The saturation field of a spin-½ Heisenberg strip with three sites, one square and one pendant spin per cell

Each cell n ∈ ℤ has spins aₙ, bₙ and cₙ of length ½ (ħ = 1), and

H = H₀ − h Sᶻ_total, with H₀ = Σₙ [1.5 (aₙ·bₙ + aₙ·cₙ + cₙ·aₙ₊₂) + aₙ·aₙ₊₁].

Bracket h_sat, the least h at which the polarized state is a ground state.

Upper bounds are rounded up.

The polarized state has ⟨H₀⟩ = 3 × 1.5 × 1/4 + 1/4 = 1.375 per cell. A magnon (one spin lowered by a step) of momentum k costs an eigenvalue of h + T, where the Hermitian matrix T has

T_aa = −3.25 + cos k, T_bb = −0.75, T_cc = −1.5, T_ab = 0.75, T_ac = 0.75 (1 + e^(−2ik)), T_bc = 0.

With u = cos k, det(h + T) = h³ + uh² − 5.5h² − 2.25u²h − 2.25uh + 7.875h + 1.6875u² + 1.125u − 2.8125. This is h(h² − 4.5h + 3.375) at k = 0 and h³ − 6.5h² + 7.875h − 2.25 at k = π. Over all k, the largest root in h occurs at k = π. Below it a magnon lowers the energy, so h_sat ≥ h₁ ≈ 5.02077.

For each spin let ν = ½ − Sᶻ and β = S⁺. Then, summing the quadratic form over sites, H = const + β†(h + T)β + V, with

V = Σₙ [1.5 [ν(aₙ)ν(bₙ) + ν(aₙ)ν(cₙ) + ν(cₙ)ν(aₙ₊₂)] + ν(aₙ)ν(aₙ₊₁)].

Every part is nonnegative at h₁, so h_sat = h₁ exactly.

For comparison, H is the sum of the translates of

K = (3/2) (a₂·b₂ + a₂·c₂ + c₁·a₃) + a₂·a₃ − h[(1/2) (aᶻ₂ + aᶻ₃ + cᶻ₁ + cᶻ₂) + bᶻ₂],

whose polarized state lies below all its states with 1, 2, 3 and 4 magnons beyond h ≈ 5.295, 3.910, 2.208 and 1.133 respectively (no larger number needs more than the highest of these), so h_sat ≤ 5.295. Adding to K the best terms that cancel between translates gives 5.02078.

With coupling g on aₙ·aₙ₊₁, the cluster b₁…b₃ confirms each h₁ as h_sat to 0.00001:

g | h₁ | reached at
−1 | (9 + 3√3)/4 ≈ 3.5490 | k = 0
0.25 | 3.8766 | k = π
0.5 | (9 + 3√7)/4 ≈ 4.2343 | k = π
1.5 | 5.8742 | k = π
2 | 6.7703 | k = π
3 | 8.6366 | k = π